Temple's bound for an excited level of LiH₂⁴⁺ as a bent triatomic

Nuclei 1–3, of charges 3, 1, 1, are fixed in the xy plane with R₁₂ = 1.5, R₂₃ = 1.5 and an angle of 120° at 2, which the x axis bisects. An electron in ℝ³, at distances r₁, r₂, r₃ from them, has H = −½Δ − 3/r₁ − 1/r₂ − 1/r₃ in atomic units. We enclose the lowest level E that transforms like z under Cs, about the centroid, from a trial function's mean ⟨H⟩ and variance σ².

Bounds are rounded outwards (lower ones down, upper ones up), and gaps come from the printed numbers. Each basis's ⟨H⟩ and Eckart's numerator are rounded up, and ρ and Eckart's denominator down.

The point group is Cs, and no two sites are equivalent. The distances, which the sums use unrounded, are
site | to 1 | to 2 | to 3 | others' charge/distance, summed
1 | 0 | 1.5 | 2.60 | 1.05
2 | 1.5 | 0 | 1.5 | 2.67
3 | 2.60 | 1.5 | 0 | 1.82

All trial functions below have E's symmetry. If ρ is at most the next level of that symmetry, then ⟨(H−E)(H−ρ)⟩ ≥ 0, so E ≥ ⟨H⟩ − σ²/(ρ − ⟨H⟩) once ⟨H⟩ < ρ. Birman–Schwinger with N Sturmian shells on each of the 3 sites and a bounded tail certifies these floors under the first three such levels:
N | lowest | second | third | time
2 | −2.40 | −1.75 | −1.54 | 20 ms
4 | −2.10 | −1.39 | −1.19 | 10 ms
6 | −2.07 | −1.36 | −1.17 | 20 ms
8 | −2.07 | −1.35 | −1.17 | 60 ms
12 | −2.06 | −1.35 | −1.17 | 0.8 s
14 | −2.058 | −1.342 | −1.166 | 2.6 s
So take ρ = −1.35.

Now give each site Gaussians with exponents 0.025×2.5ʲ, j = 0–16 for p, 0–7 for d and 2–5 for f, and keep their combinations of that symmetry; the interval integrals take 1.8 s. Temple uses the Ritz vector, and Lehmann's bound is Temple's maximized over the basis, which grows in j or in angular momentum, whichever gives the smaller σ². The split is the percentage of σ² within 0.08 of a site, from 0.08 to 0.8, and beyond 0.8 (uncertified).
basis | size | ⟨H⟩ | σ² ≤ | split | Temple | Lehmann | its gap/(−E)
p, j≤4 | 15 | −2.018 | 0.257 | 1/74/25 | −2.41 | −2.24 | 11%
p, j≤6 | 21 | −2.0395 | 0.0707 | 8/52/40 | −2.143 | −2.130 | 4.4%
pd, j≤6 | 63 | −2.0557 | 0.0369 | 16/78/6 | −2.108 | −2.084 | 1.4%
pd, j≤8 | 75 | −2.05610 | 0.00499 | 44/24/32 | −2.0632 | −2.0629 | 0.33%
pd, j≤11 | 84 | −2.05611 | 0.00220 | 3/24/73 | −2.0593 | −2.0589 | 0.14%
pdf, j≤11 | 120 | −2.056451 | 0.000343 | 17/15/68 | −2.05694 | −2.05686 | 0.020%
pdf, j≤16 | 135 | −2.056452 | 0.000290 | 2/18/80 | −2.05687 | −2.05679 | 0.016%
In the last row Temple's bound is 0.000290/0.706 ≈ 0.00041 under ⟨H⟩, and beats the Sturmian floor −2.058.

Raising the top exponent from 6.1 to 38 divides σ² by 7.4 and lifts Temple's bound by 0.045, while the unrounded ⟨H⟩ moves by 0.0004. In the row p, j≤4, Lehmann's vector cuts Temple's error, measured from −2.056452, 1.9-fold although only 67% of it is the wanted state; 25% is the last row's second Ritz state, at −1.34.

Leaving out some of the 135 functions moves the two unrounded bounds as follows:
left out | ⟨H⟩ rises by | Lehmann falls by
j>8 | 4.5×10⁻⁶ | 0.0035
exponents up to 0.0625 | 2.8×10⁻⁶ | 1.3×10⁻⁵
d | 0.0088 | 0.014
f | 0.00034 | 0.0020
those on {1} | 0.099 | 0.084
those on {2} | 0.0022 | 0.0077
those on {3} | 0.00015 | 0.00051

With ρ = −1.75 from N = 2, Temple's last gap would be 0.00095 in place of 0.00041. Lehmann's method with two levels under ρ = −1.17 gives E ≥ −2.05672. Its floor for the second level of this symmetry, with the second Ritz value, puts that level in [−1.34170, −1.34100], which is [0.71475, 0.71572] above E. By Eckart's inequality, at most (⟨H⟩ − E)/(ρ − E) ≤ 0.00027/0.706 ≤ 0.00039 of the last Ritz vector's squared norm lies outside the true state. Altogether −2.05672 ≤ E ≤ −2.056452.